Exactly solvable pieces for the mixed-spin (1/2, 3/2) Heisenberg model on a planar tiling (3³.4; 3.4.3.4.3.4.3.4.3.4.3.4), J = (1, 1)

Spins 1/2 (A sites) and 3/2 (B sites) sit on an infinite planar tiling with the polygons (3³.4; 3.4.3.4.3.4.3.4.3.4.3.4) around its vertices. Its 2D cell has seven sites (A, B1 to B6), and B1(1,0) is B1 shifted by (1,0) cells. Each cell's 18 bonds form two symmetry classes:
class 1, J₁ = 1: B1–B3, B1–B4, B2–B5, B2–B6, B3–B4, B5–B6 (making triangles)
class 2, J₂ = 1: A–B1, A–B1(1,0), A–B2, A–B2(1,0), A–B3(1,0), A–B3(1,−1), A–B4, A–B4(1,−1), A–B5, A–B5(0,1), A–B6(1,0), A–B6(0,1) (making a connected net)
H = Σ J Sᵢ·Sⱼ counts each bond once, with ħ = 1. Bound the ground-state energy per site, e.

Decimal bounds are rounded outwards (lower ones down, upper ones up). Gaps and percentages come from the printed numbers.

Let cₖ be the mean of ⟨S·S⟩ over class k. The classes have 6/7 and 12/7 bonds per site, so e = (6/7)c₁ + (12/7)c₂. An operator inequality on a small piece, averaged over its symmetry copies, constrains c₁ and c₂ in any state. Minimizing e under such constraints gives a lower bound. A piece's sites are numbered as listed, and a sum of spins shares its letter with its quantum number.

Single bonds allow −15/4 ≤ c₁ ≤ 9/4 for spins 3/2 and 3/2 and −5/4 ≤ c₂ ≤ 3/4 for spins 1/2 and 3/2, so e ≥ −75/14, with the optimum c = (−15/4, −5/4).

Stars.
(a) On the four-arm star {B1, A, A(−1,0), B3, B4}, K = S₂+S₃+S₄+S₅ and T = S₁+K give S₁·K = (1/2)T(T+1) − (1/2)K(K+1) − 15/8, with minimum −15/2 at (K, T) = (4, 5/2) (next −6 at (3, 3/2), then −9/2 at (2, 1/2)). Its bonds 1–4, 1–5 (class 1) and 1–2, 1–3 (class 2) give 2c₁ + 2c₂ ≥ −15/2, which the last optimum's −10 violates.
(b) On the twelve-arm star {A, B1, B2, B4, B5, B1(1,0), B2(1,0), B3(1,0), B5(0,1), B6(1,0), B6(0,1), B3(1,−1), B4(1,−1)}, K = S₂+…+S₁₃ and T = S₁+K give S₁·K = (1/2)T(T+1) − (1/2)K(K+1) − 3/8, with minimum −19/2 at (K, T) = (18, 35/2) (next −9 at (17, 33/2), then −17/2 at (16, 31/2)). Its twelve bonds of class 2 give 12c₂ ≥ −19/2, which the last optimum's −15 violates.
By (a) and (b), e = (3/7)(2c₁ + 2c₂) + (1/14)(12c₂) ≥ −45/14 − 19/28 = −109/28, now at c = (−71/24, −19/24).

Simplices.
(c) On the triangle {B1, B3, B4}, T = S₁+S₂+S₃ gives S₁·S₂ + S₁·S₃ + S₂·S₃ = (1/2)T(T+1) − 45/8, with minimum −21/4 at T = 1/2 (next −15/4 at 3/2, then −5/4 at 5/2). Its three bonds of class 1 give 3c₁ ≥ −21/4, which the last optimum's −71/8 violates.
By (b) and (c), e = (1/7)(12c₂) + (2/7)(3c₁) ≥ −19/14 − 3/2 = −20/7, now at c = (−7/4, −19/24).

Complete multipartite pieces gain nothing, as c = (−7/4, −19/24) still satisfies both inequalities kept for these pieces: 2c₁ + 2c₂ ≥ −8, from equal weights on the square {A, B3, B1, B4} (opposite corners first); and 4c₂ ≥ −4, from equal weights on the square {A, A(1,0), B1(1,0), B2(1,0)} (opposite corners first).

Pieces with weighted inner bonds.
(d) On the braced square {A, B3, B1, B4}, K = S₁+S₂, L = S₃+S₄ and T = K+L give 2K·L + 3S₃·S₄ = T(T+1) + (1/2)L(L+1) − K(K+1) − 45/4, with minimum −57/4 at (K, L, T) = (2, 1, 1) and (2, 2, 0) (next −49/4 at (1, 1, 0) and (2, 2, 1)). Its bonds 2–3, 2–4, 3–4 (class 1) and 1–3, 1–4 (class 2), counted with their weights, give 7c₁ + 4c₂ ≥ −57/4, which the last optimum's −185/12 violates.
(e) On the bow tie {A, B1, B4, B2, B5}, K = S₂+S₃, L = S₄+S₅, M = K+L and T = S₁+M give 4S₁·M + S₄·S₅ + S₂·S₃ = 2T(T+1) − 2M(M+1) + (1/2)L(L+1) + (1/2)K(K+1) − 9, with minimum −23/2 at (K, L, M, T) = (1, 1, 2, 3/2), (1, 2, 3, 5/2) and (2, 2, 4, 7/2) (next −21/2), up to swapping like groups of sites. Its bonds 2–3, 4–5 (class 1) and 1–2, 1–3, 1–4, 1–5 (class 2), counted with their weights, give 2c₁ + 16c₂ ≥ −23/2, which the last optimum's −97/6 violates.
By (d) and (e), e = (9/91)(7c₁ + 4c₂) + (15/182)(2c₁ + 16c₂) ≥ −513/364 − 345/364 = −33/14, now at c = (−7/4, −1/2).

Trial states give upper bounds.
Point the spins in a plane, with A at 0°, B1 at 120°, B2 at 120°, B3 at 0°, B4 at 240°, B5 at 240°, B6 at 0°, and turn them by 120° and 240° per cell along the two axes. Then c₁ = (9/4)cos 120° and c₂ = (3/4)cos 120°, so e ≤ −45/28 < −1.6071.
Or isolate the braced square {B1, B4, A, B3} and the triangle {B2, B5, B6}, repeated in every cell. Rotation-averaged ground states make all other bonds vanish. On {B1, B4, A, B3}, K = S₃+S₄ and T = S₁+S₂+K give S₁·S₂ + S₁·K + S₂·K = (1/2)T(T+1) − (1/2)K(K+1) − 15/4, with minimum −27/4 at (K, T) = (2, 0). On {B2, B5, B6}, the levels are those of (c). So e ≤ (−27/4 − 21/4)/7 = −12/7 < −1.7142.

Each row keeps the pieces above it, except in the last column. Gaps run from the exact fractions above to the −12/7 of the product of pieces, relative to its magnitude.
pieces added | inequalities kept for these pieces (the strongest for each left side) | e ≥ | gap | e ≥ from these and single bonds
single bonds | 4 | −5.3572 | 213% | −5.3572
stars | 5 | −3.8929 | 127% | −3.8929
simplices | 2 | −2.8572 | 67% | −3.2143
complete multipartite pieces | 2 | −2.8572 | 67% | −4.2858
pieces with weighted inner bonds | 43 | −2.3572 | 38% | −2.3572
The last column also rests on:
  c₁ + 2c₂ ≥ −15/4, from equal weights on the triangle {A, B1, B4}
  for simplices, e = (6/7)(c₁ + 2c₂) ≥ −45/14
  for complete multipartite pieces, e = (3/7)(2c₁ + 2c₂) + (3/14)(4c₂) ≥ −24/7 − 6/7 = −30/7
Of the inequalities kept in all rows together, 44 aren't printed above, as no bound in the table needs them.

So −2.3572 ≤ e ≤ −1.7142. With e ≤ −12/7, single bonds and the lettered inequalities force −1.750 ≤ c₁ ≤ −0.750; −0.625 ≤ c₂ ≤ −0.125.